Choosing operators to bound the splitting between two spin states: 6 electrons in 5 orbitals of propiolactone with its O1–C2 bond stretched to 2.90 Å

Propiolactone (C₃H₄O₂, SMILES O=C1CCO1, with its heavy atoms numbered from the left), with its O1–C2 bond stretched from 1.19 to 2.90 Å. Bond lengths in Å: C2–O5 1.36. We keep 6 electrons in 5 atom-centred combinations of RHF/6-31G orbitals, and freeze the other 32. They are 1 = sp(C2→O5), 2 = sp(O5→C2), 3 = p(O5), 4 = sp(C2), 5 = p(C2).

Let a_p and b_p remove an up and a down electron from orbital p, and E_pq = a_p†a_q + b_p†b_q. Then H = Σ h_pq E_pq + ½ Σ (pq|rs) (E_pq E_rs − δ_qr E_ps) is defined by these rounded integrals, with h_pq = h_qp and (pq|rs) = (qp|rs) = (rs|pq). Any others are set to zero. That can drop small repulsion integrals. With that and the rounding, this H is only a model of the active space. Energies are in millihartree.
h11 = −2898, h22 = −3658, h33 = −3087, h44 = −2556, h55 = −2529, h12 = −564, h14 = −211, h24 = 11, h35 = −92
(11|11) = 768, (11|22) = 538, (11|33) = 417, (11|44) = 553, (11|55) = 607, (22|22) = 1053, (22|33) = 785, (22|44) = 344, (22|55) = 397, (33|33) = 791, (33|44) = 288, (33|55) = 336, (44|44) = 652, (44|55) = 549, (55|55) = 622
(12|12) = 17, (13|13) = 5, (14|14) = 56, (15|15) = 56, (23|23) = 78, (24|24) = 7, (25|25) = 2, (35|35) = 4, (45|45) = 80
(11|12) = 33, (11|14) = 41, (11|24) = 2, (22|12) = 18, (22|14) = 47, (22|24) = −51, (22|35) = −9, (33|14) = 36, (33|24) = −37, (33|35) = −14, (44|12) = −5, (44|14) = −10, (44|24) = 21, (44|35) = −10, (55|12) = 9, (55|14) = 14, (55|24) = 11, (55|35) = −7
(12|14) = 12, (12|35) = 5, (13|15) = 8, (13|23) = 6, (13|25) = 2, (13|45) = 7, (14|24) = −10, (14|35) = 4, (15|23) = 16, (15|25) = 3, (15|45) = 33, (23|25) = 3, (23|34) = −5, (23|45) = 9, (25|45) = 5, (34|45) = −4

Let E₁ be the lowest energy of this finite-basis H for 6 electrons with total spin 0 (sector 1), and E₂ that for 6 electrons with total spin 1 (sector 2), in the same orbitals. To bound E₂ − E₁ we need both energies from both sides. ⟨H⟩ is linear in the moments γ_pq = ⟨E_pq⟩ and Γ(pq|rs) = ⟨E_pq E_rs⟩ − δ_qr γ_ps, the spin-free one- and two-electron reduced density matrices (RDMs). As H is real, we can take the state to be real, with γ_pq = γ_qp and Γ(pq|rs) = Γ(rs|pq) = Γ(qp|sr). Minimizing ⟨H⟩ over all values of the moments that meet a chosen set of necessary conditions is a semidefinite program, and gives a lower bound (the variational 2-RDM method, or bootstrap).

Our operators are the excitations E_pq, the triplet excitations M_pq = √6 b_p†a_q, the singlet pairs S_pq = b_q a_p + b_p a_q, the triplet pairs T_pq = √6 a_q a_p, the hole pairs S† and T†, and c_p = √2 a_p and c†. The square roots only clear fractions. Averaging a state over all directions of its spin leaves γ and Γ unchanged, so we always do so, for trial states too. Then γ and Γ determine the averages of our operators' products. Normal ordering gives
⟨E_pq†E_rs⟩ = δ_pr γ_qs + Γ(qp|rs)
⟨T_pq†T_rs⟩ = Γ(pr|qs) − Γ(ps|qr)

The N-representability conditions that we impose are:
- Sum rules, two for the number of electrons and one for the total spin: in sector 1, Σ γ_pp = 6, Σ_r Γ(pq|rr) = 5γ_pq and Σ_r Γ(pr|rq) = −γ_pq, and in sector 2, Σ γ_pp = 6, Σ_r Γ(pq|rr) = 5γ_pq and Σ Γ(pq|qp) = −10.
- Box bounds: 0 ≤ γ_pp ≤ 2, 0 ≤ Γ(pp|qq) ≤ 4, and any other γ is within ±1 and Γ within ±2.
- ⟨A†A⟩ ≥ 0 for each single operator A above.
- The square O†O has ⟨O†O⟩ ≥ 0 for every real combination O of the operators in a chosen basis, so that their moment matrix ⟨A†B⟩ is positive semidefinite. It has a block for each type of operator, and the constant 1 counts as type E. Complete blocks give the P (S, T), Q (S†, T†) and G (E, M) conditions.

This H is small enough to diagonalize, so we do that first. To make a trial state for each sector, we take the main kets of its exact lowest state, and optimize and round their amplitudes. Each trial state, which we don't normalize, gives an upper bound. In its kets, pq creates the singlet pair a_p†b_q† + a_q†b_p†, pp creates a_p†b_p†, and a lone p creates a_p†.
ψ₁ = 200|22 33 44⟩ + 175|12 33 44⟩ + 116|22 35 44⟩ + 110|11 33 44⟩ + 75|12 35 44⟩ + 33|11 35 44⟩ + 30|22 44 55⟩ − 27|22 33 55⟩ − 25|12 33 55⟩ − 16|11 33 55⟩ + 14|12 44 55⟩ − 9|11 22 33⟩ − 6|11 22 35⟩ − 6|11 24 35⟩ − 5|11 22 44⟩ + 5|11 44 55⟩ + 5|14 22 35⟩ + 5|15 23 44⟩ − 4|14 22 33⟩ − 3|11 24 33⟩ + 3|14 22 55⟩ − 2|13 22 45⟩
Its energy is U₁ ≈ −11737.319, and its correlation energy, counted from the determinant of its most occupied natural orbitals, is 49. The orbitals hold 0.68, 1.32, 1.68, 1.97 and 0.34 electrons, each rounded separately.

ψ₂ = 100|22 33 4 5⟩ + 92|12 33 4 5⟩ + 57|11 33 4 5⟩ + 49|22 55 3 4⟩ + 31|12 55 3 4⟩ − 24|33 44 2 5⟩ + 14|11 55 3 4⟩ − 13|33 44 1 5⟩ + 7|44 55 2 3⟩ − 5|15 33 2 4⟩ − 3|22 33 1 5⟩ + 3|44 55 1 3⟩ − 2|11 22 4 5⟩
Its energy is U₂ ≈ −11607.590, and its correlation energy, counted from the determinant of its most occupied natural orbitals, is 24. The orbitals hold 0.72, 1.25, 1.87, 1.02 and 1.13 electrons, each rounded separately. We also solve each sector with complete blocks beforehand, and use those bounds and the exact energies to decide when to stop.

Each sector's gap is its U minus its lower bound, a gain is a rise of that bound, and the window on E₂ − E₁ is the sum of the two gaps. We use one basis for both sectors. We start with these operators in the basis:
Complete blocks: M, S, S†, T†
The bounds are then −11828.2 and −11732.9.

At each step we look for single operators or groups of up to three that would rule out either sector's minimizer, and shortlist them by cheap estimates that use the trial states. We try each candidate by solving both sectors again, and keep the one that narrows the window most per operator. Those that we show or work through are picked afterwards: the winner, the best for each sector alone, and a sample that favours the better ones. We give each with the lowest eigenvalue that its block would have at each sector's minimizer. It can gain only where that is negative. Choices are made before rounding, and ties or very near ties are broken arbitrarily. Gains, losses and computed bounds follow from the rounded gaps, so a very small gain or loss shows as zero. Moments, matrix entries, weights and other diagnostics are each rounded from unrounded values, so they can disagree in the last digits, or show as zero when small. Numbers are computed in floating point unless they are called proved. Proved bounds are rounded outwards, and their differences come from the printed numbers. By the minimizer we mean the optimal moments, taken near their analytic centre if they aren't unique.

The dual solution is a certificate: it writes ⟨H⟩ as the bound plus nonnegative terms, such as weighted squares. A term's slack is its value in ψ, so the slacks add up to the gap and show where the bound, or ψ, falls short. In a tight certificate, an operator's square can therefore have a large weight only if the operator nearly annihilates ψ. A certificate's split into squares isn't unique, so squares that we quote in different places can come from different splits.

Step 1. The gaps are 90.9 and 125.3. We try 14 candidates, and show 7.
Sector 2. Slack in each block or other part of the certificate, leaving out any that rounds to zero: single operators 10, M 5, S 20, S† 19, T† 71.
Sector 2. Terms with most slack, taking at most one from each block: the square of T45† − 0.89 T15† − 0.67 T23† − 0.45 T34† + … with weight 20 has 46; the square of S55 − 0.97 S35 + 0.47 S33 + 0.14 S14 + … with weight 30 has 11; the square of E43 with weight 12 has 10.
The minimizer in sector 2 has Γ(22|33) = 1.40 (2.31 in ψ₂) and Γ(23|32) = −0.68 (−1.16 in ψ₂; coefficient 78 in ⟨H⟩, counting every term with this moment). For A = T13, B = T23 and C = T34,
⟨A†A⟩ = Γ(11|33) − Γ(13|31) = 1.92
⟨A†B⟩ = Γ(12|33) − Γ(13|32) = 2.17, ⟨B†B⟩ = Γ(22|33) − Γ(23|32) = 2.08
⟨A†C⟩ = Γ(13|34) − Γ(14|33) = 0.59, ⟨B†C⟩ = Γ(23|34) − Γ(24|33) = −0.41, ⟨C†C⟩ = Γ(33|44) − Γ(34|43) = 3.66
So O = A − B − 0.2C has ⟨O†O⟩ = −0.59, against 0.34 in ψ₂.
add | eigenvalue in sector 1 | in sector 2 | gain in sector 1 | in sector 2
E22, E35, E55 | −0.23 | −0.15 | 38.6 | 5.9
E33, E41, E55 | −0.073 | −0.28 | 5.1 | 8.7
E41, E55 | −0.050 | 0.0030 | 3.5 | 0.0
E51, E52 | 0.0009 | −0.34 | 0.0 | 15.8
T13, T15, T23 | 0.0023 | −0.23 | 0.0 | 2.5
T13, T23 | 0.0027 | −0.18 | 0.0 | 1.5
T13, T23, T34 | 0.0018 | −0.30 | 0.0 | 6.7
We keep E22, E35 and E55. To see why E35 and E22 go together, note that E35|22 35 44⟩ = E22|22 33 44⟩. These kets have amplitudes 116 and 200 in ψ₁, so they cancel in E35 − 0.58 E22. Its square averages to 0.22 in ψ₁, against 0.62 for E35 alone. The new certificate in sector 1 has E22 in the square of E55 + 0.91 E35 − 0.83 E22, with weight 104.

Step 2. The gaps are 52.3 and 119.4. We try 18 candidates, and show 8.
The minimizer in sector 2 has Γ(33|33) = 0.78 (1.74 in ψ₂) and Γ(14|33) = −0.23 (0.15 in ψ₂; coefficient 72 in ⟨H⟩). For A = E33, B = E41 and C = E44,
⟨A†A⟩ = γ33 + Γ(33|33) = 2.17
⟨A†B⟩ = Γ(14|33) = −0.23, ⟨B†B⟩ = γ11 + Γ(14|41) = 0.33
⟨A†C⟩ = Γ(33|44) = 2.21, ⟨B†C⟩ = γ14 + Γ(14|44) = 0.25, ⟨C†C⟩ = γ44 + Γ(44|44) = 2.50
So O = A + B − 0.9C has ⟨O†O⟩ = −0.36, against 1.4 in ψ₂.
add | eigenvalue 1 | eigenvalue 2 | gain 1 | gain 2
E12 | −0.014 | −0.013 | 2.6 | 1.4
E14 | −0.053 | −0.27 | 6.2 | 17.3
E14, E21, E41 | −0.13 | −0.36 | 22.7 | 29.2
E14, E33, E41 | −0.15 | −0.62 | 10.0 | 41.0
E21 | −0.062 | −0.077 | 13.8 | 3.3
E24 | −0.054 | −0.26 | 6.1 | 14.0
E33, E41, E44 | −0.12 | −0.57 | 10.6 | 46.1
E53 | −0.0031 | −0.000003 | 0.5 | 0.0
We keep E14, which moves an electron from sp(C2) to sp(C2→O5). The new certificate in sector 2 has E14 in the square of E55 − 0.99 E22 + 0.89 E35 − 0.4 E14, with weight 49, and its cross terms with E14 supply 39 of the coefficient 94 of Γ(14|22) in ⟨H⟩.

Step 3. The gaps are 46.1 and 102.1. We try 15 candidates, and show 10.
Sector 1. Terms with most slack: the square of E55 + 0.92 E35 − 0.81 E22 − 0.13 E14 with weight 104 has 19; the square of T23† + 0.38 T45† − 0.34 T15† − 0.32 T25† + … with weight 93 has 6; the square of S11† + 0.98 S12† − 0.31 S22† + 0.28 S44† + … with weight 73 has 4.4.
The minimizer in sector 2 has Γ(22|44) = 2.17 (1.27 in ψ₂), γ22 = 1.30, γ44 = 1.43, γ55 = 1.08, Γ(22|22) = 0.72, Γ(22|55) = 1.43, Γ(44|44) = 0.87, Γ(44|55) = 1.12 and Γ(55|55) = 0.26. For O = E22 − 0.7 E44 − 0.4 E55,
⟨O†O⟩ = [γ22 + Γ(22|22)] + 0.49[γ44 + Γ(44|44)] + 0.16[γ55 + Γ(55|55)] − 1.4Γ(22|44) − 0.8Γ(22|55) + 0.56Γ(44|55) = 2.020 + 1.127 + 0.214 − 3.038 − 1.144 + 0.627 = −0.194, against 0.43 in ψ₂.
add | eigenvalue 1 | eigenvalue 2 | gain 1 | gain 2
1 | −0.0023 | −0.036 | 0.3 | 3.9
E11 | −0.0018 | −0.087 | 0.2 | 4.2
E11, E21, E33 | −0.14 | −0.39 | 29.1 | 53.5
E21 | −0.069 | −0.056 | 14.8 | 4.5
E21, E33, E44 | −0.10 | −0.62 | 22.9 | 54.7
E33, E41, E44 | −0.067 | −0.62 | 6.0 | 38.5
E33, E44 | −0.028 | −0.49 | 3.4 | 32.8
E41 | −0.034 | −0.13 | 2.5 | 9.3
E42 | −0.024 | −0.022 | 3.3 | 1.3
E44 | −0.000004 | −0.16 | 0.0 | 15.0
We keep E11, E21 and E33. The new certificate in sector 2 has E33 in the square of E21 + 0.78 E11 − 0.66 E33 + 0.34 E35 + …, with weight 117, and its cross terms with E33 supply −53 of the coefficient −184 of γ35 in ⟨H⟩.

Step 4. The gaps are 16.96 and 48.6. We try 14 candidates, and show 7.
Sector 1. Terms with most slack: the square of E21 + 0.6 E11 − 0.58 E33 − 0.54 E22 + … with weight 201 has 7.7; the square of T23† + 0.54 T45† + 0.4 T34† + 0.29 T13† + … with weight 104 has 2.2; the square of S22† + 0.55 S12† + 0.18 S33† + 0.13 S44† + … with weight 170 has 1.6.
The minimizer in sector 1 has Γ(45|54) = −0.347 (−0.316 in ψ₁; coefficient 80 in ⟨H⟩) and Γ(15|54) = −0.06 (−0.02 in ψ₁; coefficient 66 in ⟨H⟩). For A = E45, B = E15 and C = E34,
⟨A†A⟩ = γ55 + Γ(45|54) = 0.03433
⟨A†B⟩ = Γ(15|54) = −0.0600, ⟨B†B⟩ = γ55 + Γ(15|51) = 0.2523
⟨A†C⟩ = Γ(34|54) = 0.0810, ⟨B†C⟩ = Γ(15|43) = 0.0154, ⟨C†C⟩ = γ44 + Γ(34|43) = 0.350
So O = A + 0.25B − 0.24C has ⟨O†O⟩ = −0.00047, against 0.011 in ψ₁.
add | eigenvalue 1 | eigenvalue 2 | gain 1 | gain 2
1 | −0.00028 | −0.053 | 0.07 | 16.8
E12 | −0.016 | −0.032 | 5.71 | 1.7
E15, E34, E45 | −0.00042 | −0.068 | 0.00 | 0.2
E41, E42 | −0.058 | −0.22 | 4.83 | 14.0
E51, E52 | 0 | −0.18 | 0.00 | 11.2
E53 | −0.012 | −0.050 | 2.92 | 4.7
T13, T23, T34 | 0.070 | −0.0049 | 0.00 | 0.0
We keep the constant.

Step 5. The gaps are 16.89 and 31.8. We try 10 candidates, and show 8.
The minimizer in sector 2 has Γ(13|34) = 0.07 (−0.07 in ψ₂; coefficient 0 in ⟨H⟩), Γ(34|43) = −1.16 (−1.02 in ψ₂; coefficient 0 in ⟨H⟩), γ11 = 0.73, γ14 = 0.09, γ44 = 1.18 and Γ(13|31) = −0.70. For O = E31 − E34,
⟨O†O⟩ = [γ11 + Γ(13|31)] + [γ44 + Γ(34|43)] − 2[γ14 + Γ(13|34)] = 0.03 + 0.02 − 0.32 = −0.27, against 0.020 in ψ₂.
add | eigenvalue 1 | eigenvalue 2 | gain 1 | gain 2
E12 | −0.017 | −0.019 | 8.78 | 9.5
E15, E34, E45 | −0.00065 | 0 | 0.00 | 0.0
E24 | −0.0051 | −0.067 | 0.36 | 3.6
E31, E34 | 0 | −0.13 | 0.00 | 5.9
E31, E34, E45 | 0 | −0.15 | 0.00 | 6.4
E41, E42 | −0.057 | −0.12 | 4.79 | 8.1
E42 | −0.023 | −0.033 | 3.56 | 3.5
E53 | −0.013 | −0.031 | 4.26 | 5.5
We keep E12, which moves an electron from sp(O5→C2) to sp(C2→O5).

Step 6. The gaps are 8.11 and 22.25. We try 10 candidates, and show 7.
The minimizer in sector 2 has Γ(13|34) = 0.06 (−0.07 in ψ₂; coefficient 0 in ⟨H⟩) and Γ(34|43) = −1.17 (−1.02 in ψ₂; coefficient 0 in ⟨H⟩). For A = E34, B = E31 and C = E32,
⟨A†A⟩ = γ44 + Γ(34|43) = 0
⟨A†B⟩ = γ14 + Γ(13|34) = 0.16, ⟨B†B⟩ = γ11 + Γ(13|31) = 0.06
⟨A†C⟩ = γ24 + Γ(23|34) = −0.09, ⟨B†C⟩ = γ12 + Γ(13|32) = 0.11, ⟨C†C⟩ = γ22 + Γ(23|32) = 0.19
So O = A − 0.9B + 0.5C has ⟨O†O⟩ = −0.38, against 0.002 in ψ₂.
add | eigenvalue 1 | eigenvalue 2 | gain 1 | gain 2
E15, E34, E45 | −0.0013 | −0.015 | 0.01 | 0.10
E24 | −0.0047 | −0.055 | 0.33 | 3.54
E31, E32, E34 | −0.0070 | −0.18 | 0.56 | 8.38
E31, E34 | 0 | −0.13 | 0.00 | 4.98
E41 | −0.031 | −0.019 | 2.83 | 3.81
E51, E52, E54 | 0 | −0.15 | 0.00 | 7.67
E53 | −0.0042 | −0.036 | 1.08 | 4.12
We keep E41, which moves an electron from sp(C2→O5) to sp(C2). The new certificate in sector 2 has E41 in the square of E22 + 0.34 E11 + 0.17 E41 − 1.78 + …, with weight 359, and its cross terms with E41 supply −223 of the coefficient −422 of γ14 in ⟨H⟩.

Step 7. The gaps are 5.28 and 18.44. We try 9 candidates.
Sector 1. Slack by part: E 1.4, M 1.2, S 0.2, S† 1.5, T† 1.0.
Sector 1. Terms with most slack: the square of E22 − 0.6 E21 − 0.59 E35 − 1.4 + … with weight 166 has 1.1; the square of M11 + 0.65 M22 − 0.41 M41 − 0.38 M35 + … with weight 81 has 0.6; the square of S45† − 0.59 S23† + 0.41 S15† + 0.29 S13† + … with weight 97 has 0.5.
Sector 2. Terms with most slack: the square of E22 + 0.35 E33 − 0.34 E21 − 1.8 + … with weight 451 has 4.6; the square of M21 − 0.98 M22 + 0.49 M24 − 0.38 M12 + … with weight 51 has 1.6.
The minimizer in sector 1 has Γ(15|52) = −0.176 (−0.155 in ψ₁; coefficient 6 in ⟨H⟩) and Γ(15|51) = −0.130 (−0.104 in ψ₁; coefficient 56 in ⟨H⟩). For A = E25, B = E15 and C = E32,
⟨A†A⟩ = γ55 + Γ(25|52) = 0.1271
⟨A†B⟩ = Γ(15|52) = −0.1757, ⟨B†B⟩ = γ55 + Γ(15|51) = 0.235
⟨A†C⟩ = Γ(23|25) = 0.006, ⟨B†C⟩ = Γ(15|23) = 0.016, ⟨C†C⟩ = γ22 + Γ(23|32) = 0.22
So O = A + 0.7B − 0.1C has ⟨O†O⟩ = −0.0050, against 0.0055 in ψ₁.
add | eigenvalue 1 | eigenvalue 2 | gain 1 | gain 2
E15, E25 | −0.0029 | −0.0078 | 0.06 | 0.13
E15, E25, E32 | −0.0038 | −0.0078 | 0.08 | 0.13
E24 | −0.0072 | −0.042 | 0.63 | 4.76
E31, E32, E34 | −0.0039 | −0.15 | 0.18 | 5.80
E31, E34 | 0 | −0.086 | 0.00 | 2.95
E31, E34, E45 | 0 | −0.11 | 0.00 | 3.61
E31, E34, E52 | 0 | −0.10 | 0.00 | 4.06
E42 | −0.011 | −0.076 | 1.06 | 3.48
E53 | −0.0034 | −0.018 | 0.70 | 2.81
We keep E24, which moves an electron from sp(C2) to sp(O5→C2). The operator E24 + 0.8 E14 puts an electron into the bonding combination of sp(O5→C2) and sp(C2→O5), φ2 + 0.8φ1 (where φ_p is orbital p), which already holds 1.96 electrons. So its square averages to only 0.053 in ψ₂, against 0.40 for E24 alone. The new certificate in sector 2 has E24 in the square of E22 + 0.35 E11 − 0.27 E24 + 0.25 E33 − 1.75 + …, with weight 316, and its cross terms with E24 supply −43 of the coefficient −74 of Γ(24|33) in ⟨H⟩.

Step 8. The gaps are 4.65 and 13.68. We try 8 candidates, and show 6.
The minimizer in sector 2 has Γ(13|34) = 0.04 (−0.07 in ψ₂; coefficient 0 in ⟨H⟩). For A = E31, B = E34 and C = E32,
⟨A†A⟩ = γ11 + Γ(13|31) = 0.04
⟨A†B⟩ = γ14 + Γ(13|34) = 0.11, ⟨B†B⟩ = γ44 + Γ(34|43) = 0.02
⟨A†C⟩ = γ12 + Γ(13|32) = 0.09, ⟨B†C⟩ = γ24 + Γ(23|34) = −0.05, ⟨C†C⟩ = γ22 + Γ(23|32) = 0.15
So O = A − B − 0.5C has ⟨O†O⟩ = −0.26, against 0.001 in ψ₂.
add | eigenvalue 1 | eigenvalue 2 | gain 1 | gain 2
E15, E25 | −0.0043 | 0 | 0.09 | 0.00
E15, E25, E32 | −0.0051 | 0 | 0.12 | 0.00
E31, E32, E34 | −0.0028 | −0.12 | 0.07 | 4.10
E31, E32, E54 | −0.0027 | −0.10 | 0.06 | 2.30
E42 | −0.0072 | −0.048 | 0.56 | 2.08
E53 | −0.0019 | −0.021 | 0.54 | 2.11
We keep E53, which moves an electron from p(O5) to p(C2). The new certificate in sector 2 has E53 in the square of E22 + 0.59 E11 − 0.54 E55 + 0.26 E53 − 2 + …, with weight 103, and its cross terms with E53 supply −135 of the coefficient −184 of γ35 in ⟨H⟩.

Step 9. The gaps are 4.11 and 11.57. We try 9 candidates, and show 8.
Sector 2. Slack by part: E 3.9, M 0.7, S 3.4, S† 2.7, T† 0.9.
Sector 2. Terms with most slack: the square of E22 + 0.58 E33 − 0.37 E21 − 1.99 + … with weight 281 has 2.7; the square of S15 − 0.66 S25 − 0.28 S13 + 0.25 S23 + … with weight 76 has 1.3.
The minimizer in sector 1 has Γ(14|42) = −0.908 (−0.912 in ψ₁; coefficient −20 in ⟨H⟩). For A = E41, B = E42, C = E14 and D = E53,
⟨A†A⟩ = γ11 + Γ(14|41) = 0.0165
⟨A†B⟩ = γ12 + Γ(14|42) = 0.0151, ⟨B†B⟩ = γ22 + Γ(24|42) = 0.0224
⟨A†C⟩ = Γ(14|14) = −0.051, ⟨B†C⟩ = Γ(14|24) = 0.043, ⟨C†C⟩ = γ44 + Γ(14|41) = 1.30
⟨A†D⟩ = Γ(14|53) = 0.076, ⟨B†D⟩ = Γ(24|53) = −0.054, ⟨C†D⟩ = Γ(14|35) = 0.00, ⟨D†D⟩ = γ33 + Γ(35|53) = 1.95
So O = A − 0.8B + 0.07C − 0.06D has ⟨O†O⟩ = −0.0062, against 0.0027 in ψ₁.
add | eigenvalue 1 | eigenvalue 2 | gain 1 | gain 2
E15, E25 | −0.0043 | 0 | 0.11 | 0.00
E15, E25, E32 | −0.0053 | 0 | 0.14 | 0.00
E15, E25, E51 | −0.0050 | 0 | 0.13 | 0.00
E15, E25, E52 | −0.0047 | 0 | 0.12 | 0.00
E31, E32 | −0.00010 | −0.025 | 0.00 | 0.97
E31, E32, E34 | −0.0025 | −0.090 | 0.06 | 3.08
E31, E34 | 0 | −0.052 | 0.00 | 1.42
E42 | −0.0063 | −0.028 | 0.57 | 1.16
We keep E42, which moves an electron from sp(O5→C2) to sp(C2). The operator E42 − 1.3 E41 takes an electron from the antibonding combination of sp(O5→C2) and sp(C2→O5), φ2 − 1.3φ1, which holds only 0.018 electrons. So its square averages to only 0.022 in ψ₂, against 0.63 for E42 alone. The new certificate in sector 2 has E42 in the square of E22 + 0.56 E33 + 0.42 E41 − 0.2 E42 − 2.27 + …, with weight 142, and its cross terms with E42 supply −32 of the coefficient −74 of Γ(24|33) in ⟨H⟩.

Step 10. The gaps are 3.54 and 10.41. We try 8 candidates, and show 7.
Sector 1. Slack by part: E 0.53, M 0.84, S 0.15, S† 1.11, T† 0.91.
Sector 1. Terms with most slack: the square of S45† + 0.44 S15† + 0.32 S13† − 0.28 S23† + … with weight 119 has 0.5; the square of E22 − 0.75 E21 + 0.59 E33 − 1.53 + … with weight 298 has 0.44.
The minimizer in sector 2 has Γ(13|54) = −0.11 (−0.03 in ψ₂; coefficient 14 in ⟨H⟩) and Γ(23|54) = 0.02 (−0.05 in ψ₂; coefficient 18 in ⟨H⟩). For A = E31, B = E54 and C = E32,
⟨A†A⟩ = γ11 + Γ(13|31) = 0.03
⟨A†B⟩ = Γ(13|54) = −0.11, ⟨B†B⟩ = γ44 + Γ(45|54) = 0.09
⟨A†C⟩ = γ12 + Γ(13|32) = 0.08, ⟨B†C⟩ = Γ(23|54) = 0.02, ⟨C†C⟩ = γ22 + Γ(23|32) = 0.12
So O = A + 0.7B − 0.4C has ⟨O†O⟩ = −0.14, against 0.003 in ψ₂.
add | eigenvalue 1 | eigenvalue 2 | gain 1 | gain 2
E15, E25 | −0.00025 | 0 | 0.00 | 0.00
E25, E31, E32 | −0.0023 | −0.016 | 0.03 | 0.57
E31, E32 | −0.0013 | −0.014 | 0.01 | 0.42
E31, E32, E54 | −0.0032 | −0.083 | 0.08 | 1.90
E31, E45, E54 | 0 | −0.070 | 0.00 | 1.28
E31, E54 | 0 | −0.056 | 0.00 | 0.94
E43, E45 | 0 | −0.0051 | 0.00 | 0.17
We keep E31, E32 and E54. The operator E32 − 1.3 E31 takes an electron from the antibonding combination of sp(O5→C2) and sp(C2→O5), φ2 − 1.3φ1, which holds only 0.018 electrons. So its square averages to only 0.0075 in ψ₂, against 0.10 for E32 alone. The new certificate in sector 2 has E32 in the square of E31 − 0.51 E32 + 0.24 E54, with weight 56.

Step 11. The gaps are 3.46 and 8.51. We try 14 candidates, and show 8.
The minimizer in sector 2 has Γ(13|45) = −0.07 (0.00 in ψ₂; coefficient 14 in ⟨H⟩) and Γ(23|45) = 0.05 (0.00 in ψ₂; coefficient 18 in ⟨H⟩). For A = E31, B = E32 and C = E45,
⟨A†A⟩ = γ11 + Γ(13|31) = 0.043
⟨A†B⟩ = γ12 + Γ(13|32) = 0.067, ⟨B†B⟩ = γ22 + Γ(23|32) = 0.11
⟨A†C⟩ = Γ(13|45) = −0.067, ⟨B†C⟩ = Γ(23|45) = 0.05, ⟨C†C⟩ = γ55 + Γ(45|54) = 0.13
So O = A − 0.6B + 0.6C has ⟨O†O⟩ = −0.067, against 0.048 in ψ₂.
add | eigenvalue 1 | eigenvalue 2 | gain 1 | gain 2
E15 | −0.0026 | −0.0010 | 0.14 | 0.07
E15, E25, E45 | −0.0081 | −0.040 | 0.49 | 0.40
E15, E25 | −0.0066 | −0.0059 | 0.39 | 0.21
E15, E45 | −0.0042 | −0.039 | 0.19 | 0.36
E23 | −0.0016 | −0.0021 | 0.09 | 0.13
E34 | −0.000047 | −0.0050 | 0.00 | 0.17
E43 | −0.00012 | −0.000048 | 0.01 | 0.01
E45 | −0.00039 | −0.038 | 0.01 | 0.28
We keep E15, E25 and E45. The operator E15 + 1.4 E25 puts an electron into the bonding combination of sp(C2→O5) and sp(O5→C2), φ1 + 1.4φ2, which already holds 1.98 electrons. So its square averages to only 0.0076 in ψ₁, against 0.24 for E15 alone. The new certificate in sector 1 has E15 in the square of E31 − 0.72 E32 + 0.61 E25 + 0.52 E15 + 0.2 E45 + …, with weight 55, and its cross terms with E15 supply 12 of the coefficient 66 of Γ(15|54) in ⟨H⟩.

Step 12. The gaps are 2.965 and 8.11. We try 11 candidates, and show 7.
The minimizer in sector 2 has Γ(15|51) = −0.469 (−0.436 in ψ₂; coefficient 56 in ⟨H⟩) and Γ(15|32) = −0.175 (−0.167 in ψ₂; coefficient 32 in ⟨H⟩). For A = E32 and B = E51,
⟨A†A⟩ = γ22 + Γ(23|32) = 0.1125
⟨A†B⟩ = Γ(15|32) = −0.1748, ⟨B†B⟩ = γ11 + Γ(15|51) = 0.259
So O = A + 0.7B has ⟨O†O⟩ = −0.0053, against 0.0046 in ψ₂.
add | eigenvalue 1 | eigenvalue 2 | gain 1 | gain 2
E13 | −0.0012 | −0.00036 | 0.101 | 0.02
E34 | −0.00013 | −0.0075 | 0.004 | 0.17
E34, E51 | −0.0016 | −0.012 | 0.078 | 0.61
E43 | −0.00030 | −0.0062 | 0.018 | 0.21
E51 | −0.0014 | −0.0046 | 0.074 | 0.17
E51, E52 | −0.0026 | −0.019 | 0.278 | 1.53
E52 | −0.0016 | −0.0025 | 0.164 | 0.16
We keep E51 and E52. The operator E52 − 1.3 E51 takes an electron from the antibonding combination of sp(O5→C2) and sp(C2→O5), φ2 − 1.3φ1, which holds only 0.018 electrons. So its square averages to only 0.017 in ψ₂, against 0.56 for E52 alone. The new certificate in sector 2 has E52 in the square of E51 + 0.48 E32 + 0.41 E31 − 0.39 E52 + …, with weight 112.

With 21 operators added, the gaps are 2.687 and 6.58. We stop here, because little is left to gain in this way. Complete blocks would leave 2.189 and 6.21. This is what each of the earlier choices is now worth:
operators | loss in sector 1 if removed | in sector 2
E22, E35, E55 | 16.72 | 24.9
E14 | 0.014 | 0.43
E11, E21, E33 | 30.1 | 35.4
1 | 3.21 | 7.49
E12 | 5.72 | 6.91
E41 | 0.85 | 1.40
E24 | 0.206 | 1.37
E53 | 0.68 | 0.58
E42 | 0.36 | 0.83
E31, E32, E54 | 0.82 | 3.54
E15, E25, E45 | 0.68 | 0.73

The sum-of-squares certificate for the conditions that we chose, rounded to rational numbers and verified in exact arithmetic, proves E₁ ≥ −11740.006. These are some of its main squares:
weight | operator | slack
310 | E22 − 0.75 E21 + 0.59 E33 − 1.54 + … | 0.41
98 | M11 + 0.8 M22 + 0.61 M33 + 0.56 M55 + … | 0.19
88 | S12† + 0.9 S22† + 0.39 S11† + 0.1 S33† + … | 0.10
63 | T23† + 0.53 T25† + 0.26 T13† + 0.25 T15† + … | 0.08
Note that E21|12 33 44⟩ = E22|22 33 44⟩. These kets have amplitudes 175 and 200 in ψ₁, so they cancel in E21 − 0.88 E22. Its square averages to 0.10 in ψ₁, against 1.2 for E21 alone.

The sum-of-squares certificate for the conditions that we chose, rounded to rational numbers and verified in exact arithmetic, proves E₂ ≥ −11614.17. These are some of its main squares:
weight | operator | slack
440 | E22 − 0.57 E21 + 0.49 E33 − 1.75 + … | 0.6
70 | S12† + 0.83 S22† + 0.44 S11† + 0.13 S14† + … | 0.1
68 | E41 + 0.72 E11 − 0.61 E42 − 1.31 + … | 0.7
34 | M22 − 0.9 M21 + 0.41 M12 − 0.19 M24 + … | 0.3

With the trial states, we have proved −11740.01 ≤ E₁ ≤ −11737.31 and −11614.17 ≤ E₂ ≤ −11607.58, and so 123.14 ≤ E₂ − E₁ ≤ 132.43. In particular, sector 1 is the lower. This holds for this rounded H, and is not a bound for the real molecule. Our earlier diagonalization gave E₂ − E₁ ≈ 129.36.